Ground state of 5 logarithmic charges on the interval (−2, 3) beside 3 fixed charges

5 classical unit charges move on the interval (−2, 3), with the pair energy −ln|x − x′|. Each also has the energy U(x) = −5 ln|x + 2| − (1/2) ln|x| − 3 ln|x − 3|, from a charge 5 fixed at −2, a charge 1/2 fixed at 0 and a charge 3 fixed at 3. Find the lowest energy E₀, and how many charges lie on each side of 0.

Bounds, including the cost of any other n, are rounded outwards (lower ones down, upper ones up). Gaps come from the printed bounds.

With the order fixed, and the number n of charges left of 0, every term is convex, so the energy lies above its tangent plane and a stationary point is that sector's minimum. Following Stieltjes, let y = Π(x − x_i). The force on x_i from the other mobile charges is y″/(2y′), and must equal U′ = −5/(x + 2) − (1/2)/x − 3/(x − 3). So (x³ − x² − 6x)y″ + (17x² − 19x − 6)y′ vanishes at all 5 zeros of y, and is a multiple of y. The leading power fixes the factor as 105x + λ, with λ still free.

Moving 105xy to the left leaves a tridiagonal eigenvalue problem for λ:
1 ↦ −105x
x ↦ −88x² − 19x − 6
x² ↦ −69x³ − 40x² − 24x
x³ ↦ −48x⁴ − 63x³ − 54x²
x⁴ ↦ −25x⁵ − 88x⁴ − 96x³
x⁵ ↦ −115x⁵ − 150x⁴
The leading minors of λ minus this matrix, by the three-term recursion, are
λ
λ² + 19λ − 630
λ³ + 59λ² − 1982λ − 25200
λ⁴ + 122λ³ − 1991λ² − 220860λ + 759780
λ⁵ + 210λ⁴ + 4137λ³ − 667940λ² − 9542844λ + 182982240
λ⁶ + 325λ⁵ + 24537λ⁴ − 649685λ³ − 78889694λ² − 86219820λ + 18193782600

The last has 6 real roots. Each gives a y with a different n, as isolating its zeros in interval arithmetic shows, so every sector is covered. Σx and E use the unrounded zeros.
λ | Σx | zeros | n | E, at least
−187.417 | −2.897 | −1.259, −0.864, −0.508, −0.221, −0.044 | 5 | −17.3732
−120.238 | −0.21 | −1.146, −0.701, −0.321, −0.066, 2.025 | 4 | −26.7987
−63.188 | 2.072 | −1.009, −0.502, −0.115, 1.477, 2.222 | 3 | −32.6405
−17.983 | 3.881 | −0.846, −0.258, 0.965, 1.699, 2.321 | 2 | −35.5250
14.366 | 5.175 | −0.661, 0.481, 1.167, 1.811, 2.376 | 1 | −36.136315
49.459 | 6.578 | 0.193, 0.724, 1.327, 1.909, 2.425 | 0 | −34.7536
Each sector attains its E, so −36.136315 ≤ E₀ ≤ −36.136314, with n = 1. Any other n costs at least 0.61 more. For n = 1, y ≈ x⁵ − 5.175x⁴ + 7.911x³ − 1.670x² − 3.822x + 1.596.

Cluster bounds, for comparison. Averaging over all subsets of m charges, E is 20/(m(m − 1)) times the mean energy of a subset in the weaker field tU, with t = (m − 1)/4. The same equation gives a subset's minimum. The last column is the gap per pair, relative to the unit coupling.
m | t | best positions | minimum | factor | lower bound | gap
2 | 1/4 | −0.522, 2.021 | −4.09616 | 10 | −40.962 | 48%
3 | 1/2 | −0.6, 1.071, 2.222 | −11.55786 | 10/3 | −38.527 | 24%
4 | 3/4 | −0.64, 0.678, 1.56, 2.318 | −22.26598 | 5/3 | −37.110 | 9.7%